Heisenberg ladder of six spins with a staggered mode

With Pauli matrices X, Y, Z, and no cut-off on the quanta, whose energy is the unit,
H = h + a†a + gV(a + a†), g = 0.3,
h = Z₁ + Z₂ + Z₃ + Z₄ + Z₅ + Z₆ + 0.25(X₁X₂ + Y₁Y₂ + Z₁Z₂ + X₁X₄ + Y₁Y₄ + Z₁Z₄ + X₂X₃ + Y₂Y₃ + Z₂Z₃ + X₂X₅ + Y₂Y₅ + Z₂Z₅ + X₃X₆ + Y₃Y₆ + Z₃Z₆ + X₄X₅ + Y₄Y₅ + Z₄Z₅ + X₅X₆ + Y₅Y₆ + Z₅Z₆),
V = Z₁ − Z₂ + Z₃ − Z₄ + Z₅ − Z₆.
Enclose the lowest energy E.

Bounds, which may include a small safety margin, are rounded outwards (lower ones down, upper ones up). Gaps come from the printed numbers.

h has the lowest level −4.750. With |A|² = A†A, dropping |a + gV|² leaves h − 0.09V² ≥ −5.508, where
V² = 6 − 2(Z₁Z₂ − Z₁Z₃ + Z₁Z₄ − Z₁Z₅ + Z₁Z₆ + Z₂Z₃ − Z₂Z₄ + Z₂Z₅ − Z₂Z₆ + Z₃Z₄ − Z₃Z₅ + Z₃Z₆ + Z₄Z₅ − Z₄Z₆ + Z₅Z₆).
The bound ignores the commutators
C = [h, V] = i(X₁Y₂ − Y₁X₂ + X₁Y₄ − Y₁X₄ − X₂Y₃ + Y₂X₃ − X₂Y₅ + Y₂X₅ + X₃Y₆ − Y₃X₆ − X₄Y₅ + Y₄X₅ + X₅Y₆ − Y₅X₆),
D = [V, C] = −4(X₁X₂ + Y₁Y₂ + X₁X₄ + Y₁Y₄ + X₂X₃ + Y₂Y₃ + X₂X₅ + Y₂Y₅ + X₃X₆ + Y₃Y₆ + X₄X₅ + Y₄Y₅ + X₅X₆ + Y₅Y₆),
C†C = 14 − 2(Z₁Z₂ − X₁X₃ − Y₁Y₃ + Z₁Z₄ + Z₂Z₃ + Z₂Z₅ + Z₃Z₆ + Z₄Z₅ − X₄X₆ − Y₄Y₆ + Z₅Z₆) + 4(X₁X₅ + Y₁Y₅ + X₂X₄ + Y₂Y₄ + X₂X₆ + Y₂Y₆ + X₃X₅ + Y₃Y₅) − 2(X₁X₂Y₃Y₄ − X₁Y₂X₃Y₄ − Y₁X₂Y₃X₄ + Y₁Y₂X₃X₄ − X₁Y₂X₃Y₆ + X₁Y₂Y₃X₆ + Y₁X₂X₃Y₆ − Y₁X₂Y₃X₆ + X₁X₂Y₄Y₅ + X₁Y₂X₄Y₅ + Y₁X₂Y₄X₅ + Y₁Y₂X₄X₅ − X₁Y₂X₅Y₆ + X₁Y₂Y₅X₆ + Y₁X₂X₅Y₆ − Y₁X₂Y₅X₆ − X₁X₃Y₄Y₆ + X₁Y₃Y₄X₆ + Y₁X₃X₄Y₆ − Y₁Y₃X₄X₆ − X₁Y₄X₅Y₆ + X₁Y₄Y₅X₆ + Y₁X₄X₅Y₆ − Y₁X₄Y₅X₆ − X₂Y₃X₄Y₅ + X₂Y₃Y₄X₅ + Y₂X₃X₄Y₅ − Y₂X₃Y₄X₅ + X₂X₃Y₅Y₆ + X₂Y₃X₅Y₆ + Y₂X₃Y₅X₆ + Y₂Y₃X₅X₆ + X₃X₄Y₅Y₆ − X₃Y₄X₅Y₆ − Y₃X₄Y₅X₆ + Y₃Y₄X₅X₆) + 4(X₁Y₂Y₄X₅ + Y₁X₂X₄Y₅ + X₂Y₃Y₅X₆ + Y₂X₃X₅Y₆).

Eigenstates have ⟨[H, Va]⟩ = ⟨(C − V)a − gV²⟩ = 0. Adding cg times this and its adjoint turns the square into |a + g(1 − c)V − gcC|², and leaves h − g²[(1 + c²)V² − c(1 − c)D + c²C†C]. Its lowest level, a lower bound on E for any c, is at least −5.467 at c = 0.03, −5.446 at 0.05, −5.418 at 0.1, −5.424 at 0.15 and −5.464 at 0.2 (near the best of eleven values tried, 20 ms in all). For c = 0.1 the operator is
h − 0.0909V² + 0.0081D − 0.0009C†C.

The adiabatic bound works with the coordinate q = (a + a†)/2 instead. The zero-point energy of an oscillator of frequency κ gives a†a ≥ (1 − κ²)q² − (1 − κ)/2, and what is left can be minimized at each q. The lowest level of h + 0.6qV is concave in q, so it lies above its chords, and its slope is at most 3.6 in size. At q = 0, ±0.4, …, ±2.4 it is at least −4.751, −4.853, −5.269, −6.469, −7.838, −9.228, −10.632. With κ = 0.1 the worst piece is −2.278 − 3.475q + 0.99q² − 0.45, at q ≈ 1.755, so E ≥ −5.778. A finer and wider grid gives −5.776 at κ = 0.1, and a coherent state at q = 1.7 gives E ≤ −5.293.

Ritz gives −4.858 with 1 quantum, −4.870 with 2, −4.994 with 4, −5.293 with 8 and −5.3091487 with 16. From below, E ≥ x if every 64×64 pivot Fₙ = h + n − x − (n + 1)g²VFₙ₊₁⁻¹V is positive, where a completed square shows Fₙ ≥ n/2 for large n. With that and Ritz at 24 quanta, E is in [−5.3091492, −5.3091491] (0.2 s). Relative to the shift from h's level (≈ 0.559) the gaps are 36% (square), 19% (commutator) and 84% (adiabatic).

uncertified means | h | V² | D | C†C
lowest level at c = 0 | −2.66 | 31.65 | 17.48 | 12.90
at c = 0.1 | −2.54 | 32.81 | 14.84 | 14.21
Ritz state, with ⟨a†a⟩ ≈ 3.0 | −2.31 | 34.05 | 10.25 | 27.57

As g varies, with the lower bounds on the left:
g | square | commutator (c) | adiabatic (κ) | E | coherent state
0.075 | −4.773 | −4.762 (0.2) | −4.771 (0.96) | [−4.758, −4.757] | −4.749
0.15 | −4.840 | −4.797 (0.2) | −4.841 (0.82) | [−4.779, −4.778] | −4.749
0.225 | −4.953 | −4.856 (0.2) | −4.976 (0.55) | [−4.816, −4.815] | −4.749
0.3 | −5.508 | −5.418 (0.1) | −5.776 (0.1) | [−5.310, −5.309] | −5.293
0.45 | −9.298 | −9.249 (0.05) | −9.690 (0.05) | [−9.202, −9.201] | −9.196
0.6 | −14.859 | −14.831 (0.03) | −15.304 (0) | [−14.806, −14.805] | −14.795